A one-dimensional cluster A₂B₂C with contact forces

The real line holds two bosons A of mass 1, two bosons B of mass 1 and one particle C of mass 5. H = Σpᵢ²/2mᵢ + Σgᵢⱼδ(xᵢ − xⱼ) over ten pairs (ħ = 1), where g(AA) = −1, g(AB) = −1, g(AC) = −1, g(BB) = −4 and g(BC) = −2. Is A₂B₂C stable, and where is the bottom E of its spectrum?

Decimal bounds, including those on the margin of stability, are rounded outwards (lower ones down, upper ones up). Percentages come from the printed bounds.

A pair of reduced mass μ has the cusp exp(−κ|x|), with κ = −μg: κ(AA) = 1 × 1/2 = 1/2, κ(AB) = 1 × 1/2 = 1/2, κ(AC) = 1 × 5/6 = 5/6, κ(BB) = 4 × 1/2 = 2 and κ(BC) = 2 × 5/6 = 5/3. So A₂ is bound at −½ × 1/2 × 1 = −1/4, AB is bound at −½ × 1/2 × 1 = −1/4, AC is bound at −½ × 5/6 × 1 = −5/12, B₂ is bound at −½ × 2 × 4 = −4 and BC is bound at −½ × 5/3 × 2 = −5/3.

Hall–Post: the internal kinetic energy is the sum of the pairs' relative ones with weights (mᵢ + mⱼ)/9, and each weight divides that pair's energy. That gives E ≥ −(1/4)/(2/9) − 4 × (1/4)/(2/9) − 2 × (5/12)/(2/3) − 4/(2/9) − 2 × (5/3)/(2/3) = −239/8 = −29.8750.

Barta: E is at least the least Hψ/ψ of any positive ψ. The product ψ of the ten cusps cancels every δ, and decays in each gap at the rate a = Σκ of the pairs spanning it. With vᵢ = −∂ᵢ ln ψ/mᵢ, the 16 orderings up to reflection have
ordering | a | v | Hψ/ψ = −Σ½mv² | probability, rounded to sum to 1
AABBC | 7/3, 11/3, 19/3, 5 | −7/3, −4/3, −8/3, 4/3, 1 | −95/9 | 0.0891
AABCB | 7/3, 11/3, 19/3, 14/3 | −7/3, −4/3, −8/3, 1/3, 14/3 | −55/3 | 0.0955
AACBB | 7/3, 11/3, 16/3, 14/3 | −7/3, −4/3, −1/3, 2/3, 14/3 | −15 | 0.1134
ABABC | 7/3, 6, 19/3, 5 | −7/3, −11/3, −1/3, 4/3, 1 | −116/9 | 0.0544
ABACB | 7/3, 6, 19/3, 14/3 | −7/3, −11/3, −1/3, 1/3, 14/3 | −62/3 | 0.0583
ABBAC | 7/3, 6, 17/3, 5 | −7/3, −11/3, 1/3, 2/3, 1 | −110/9 | 0.0608
ABBCA | 7/3, 6, 17/3, 7/3 | −7/3, −11/3, 1/3, 2/3, 7/3 | −40/3 | 0.1304
ABCAB | 7/3, 6, 6, 14/3 | −7/3, −11/3, 0, 4/3, 14/3 | −191/9 | 0.0616
ABCBA | 7/3, 6, 6, 7/3 | −7/3, −11/3, 0, 11/3, 7/3 | −170/9 | 0.0616
ACABB | 7/3, 17/3, 16/3, 14/3 | −7/3, −2/3, 1/3, 2/3, 14/3 | −15 | 0.0733
ACBAB | 7/3, 17/3, 6, 14/3 | −7/3, −2/3, −1/3, 4/3, 14/3 | −47/3 | 0.0652
BAABC | 14/3, 6, 19/3, 5 | −14/3, −4/3, −1/3, 4/3, 1 | −137/9 | 0.0272
BAACB | 14/3, 6, 19/3, 14/3 | −14/3, −4/3, −1/3, 1/3, 14/3 | −23 | 0.0292
BABAC | 14/3, 6, 17/3, 5 | −14/3, −4/3, 1/3, 2/3, 1 | −131/9 | 0.0304
BACAB | 14/3, 6, 6, 14/3 | −14/3, −4/3, 0, 4/3, 14/3 | −212/9 | 0.0154
BBAAC | 14/3, 16/3, 17/3, 5 | −14/3, −2/3, −1/3, 2/3, 1 | −125/9 | 0.0342
The least value, in BACAB, proves E ≥ −212/9 ≥ −23.5556. The probabilities go as 1/Πa, halved for ABCBA and BACAB with no separate mirror image, and averaging with their unrounded values gives E ≤ −15.7370.

The v need not be a gradient. Squaring ∂ᵢ + mᵢvᵢ proves E ≥ −max Σ½mv² whenever the separation speeds of two neighbours, before and after their exchange, add up to at least −2g: 2 for AA, 2 for AB, 2 for AC, 8 for BB and 4 for BC. The optimum rounds to this, with v reversed and negated in mirror images.
ordering | v | Σ½mv²
AABBC | −2.92, −1.92, −3.06, 0.94, 1.4 | 16.13
AABCB | −2.57, −1.57, −2.37, 0.49, 4.03 | 16.06405
AACBB | −2.43, −1.43, −0.34, 0.8, 4.8 | 16.1039
ABABC | −2.87, −3.79, −0.65, 0.7, 1.32 | 16.11275
ABACB | −2.53, −3.16, −0.36, 0.45, 3.83 | 16.09875
ABBAC | −2.9, −3.96, 0.04, 0.69, 1.23 | 16.0669
ABBCA | −2.78, −3.93, 0.07, 0.86, 2.32 | 16.1293
ABCAB | −2.38, −2.99, 0.02, 1.21, 4.02 | 16.1155
ABCBA | −2.4, −3.21, 0, 3.21, 2.4 | 16.0641
ACABB | −2.22, −0.74, 0.17, 0.87, 4.87 | 16.08455
ACBAB | −2.28, −0.8, 0.19, 1.49, 4.64 | 16.0921
BAABC | −4.56, −1.64, −0.64, 0.51, 1.27 | 16.1087
BAACB | −4, −1.37, −0.37, 0.41, 3.65 | 16.0884
BABAC | −4.7, −1.64, −0.19, 0.66, 1.18 | 16.10665
BACAB | −3.83, −1.22, 0, 1.22, 3.83 | 16.1573
BBAAC | −4.94, −0.94, −0.39, 0.61, 1.13 | 16.09795
In ABBCA, for instance, AB has −1.15 + 3.15 = 2 with BABCA, BB has 2 × 4 = 8, BC has 0.79 + 3.21 = 4 with ABCBA and CA has 1.46 + 0.54 = 2 with ABBAC. Hence E ≥ −16.1573.

For an upper bound, let the rate in a gap depend freely on the two groups that it separates: a = 2.5 for A–AB₂C, 4.5 for B–A₂BC, 5.8 for C–A₂B₂, 4 for A₂–B₂C, 6 for AB–ABC, 6.1 for AC–AB₂, 5.5 for B₂–A₂C and 6.6 for BC–A₂B.
ordering | probability | v | Σ½mv² | contacts Σga
AABBC | 0.0744 | −2.5, −1.5, −2.6, 0.8, 1.16 | 11.31 | −2.5 − 4 − 26.4 − 11.6 = −44.5
AABCB | 0.0959 | −2.5, −1.5, −2.6, 0.42, 4.5 | 18.20 | −2.5 − 4 − 13.2 − 9 = −28.7
AACBB | 0.1150 | −2.5, −1.5, −0.3, 1, 4.5 | 15.10 | −2.5 − 4 − 11 − 18 = −35.5
ABABC | 0.0496 | −2.5, −3.5, −0.6, 0.8, 1.16 | 13.11 | −2.5 − 6 − 6.6 − 11.6 = −26.7
ABACB | 0.0639 | −2.5, −3.5, −0.6, 0.42, 4.5 | 20.00 | −2.5 − 6 − 6.6 − 9 = −24.1
ABBAC | 0.0537 | −2.5, −3.5, −0.1, 0.3, 1.16 | 12.66 | −2.5 − 24 − 6.1 − 5.8 = −38.4
ABBCA | 0.1245 | −2.5, −3.5, −0.1, 0.72, 2.5 | 13.68 | −2.5 − 24 − 12.2 − 2.5 = −41.2
ABCAB | 0.0703 | −2.5, −3.5, 0, 1.5, 4.5 | 20.50 | −2.5 − 12 − 6 − 4.5 = −25
ABCBA | 0.0633 | −2.5, −3.5, 0, 3.5, 2.5 | 18.50 | −2.5 − 12 − 12 − 2.5 = −29
ACABB | 0.0754 | −2.5, −0.72, 0.6, 1, 4.5 | 15.23 | −2.5 − 6.1 − 5.5 − 18 = −32.1
ACBAB | 0.0692 | −2.5, −0.72, 0.1, 1.5, 4.5 | 15.68 | −2.5 − 12.2 − 6 − 4.5 = −25.2
BAABC | 0.0275 | −4.5, −1.5, −0.6, 0.8, 1.16 | 15.11 | −4.5 − 6 − 6.6 − 11.6 = −28.7
BAACB | 0.0355 | −4.5, −1.5, −0.6, 0.42, 4.5 | 22.00 | −4.5 − 6 − 6.6 − 9 = −26.1
BABAC | 0.0298 | −4.5, −1.5, −0.1, 0.3, 1.16 | 14.66 | −4.5 − 6 − 6.1 − 5.8 = −22.4
BACAB | 0.0195 | −4.5, −1.5, 0, 1.5, 4.5 | 22.50 | −4.5 − 6 − 6 − 4.5 = −21
BBAAC | 0.0325 | −4.5, −1, −0.6, 0.3, 1.16 | 14.21 | −18 − 5.5 − 6.1 − 5.8 = −35.4
The unrounded entries give E ≤ −15.8876, and sums of 3, 8 and 24 such functions, with identical particles told apart and then symmetrized, give −15.9244, −15.9680 and −15.9816 (3.2 s).

Against E ≤ −15.9816, relative gaps are 87% for Hall–Post, 47% for Barta and 0.74% for the unrounded v, whose bound is −16.0994 (0.12 s). Uncertified, the optimum's multipliers (and the trial state) give probability 0.118 (0.123) to ABBCA, 0.115 (0.115) to AACBB and 0.099 (0.097) to AABCB, the trial state's three likeliest orderings, while ⟨δ⟩ is 1.29 (1.29) for AA, 1.53 (1.51) for AB, 1.74 (1.77) for AC, 2.61 (2.58) for BB and 2.71 (2.69) for BC.

The same bound on the fragments gives thresholds of at least −12.3857 for A + AB₂C, at least −10.0993 for A₂ + B₂C, at least −6.8690 for C + A₂B₂, at least −5.4497 for B₂ + A₂C, at least −5.4462 for AC + AB₂, at least −4.9477 for B + A₂BC, at least −3.1173 for AB + ABC and −8/3 for BC + A₂B. So A₂B₂C is stable, by at least 3.5959, or about 23% of |E|.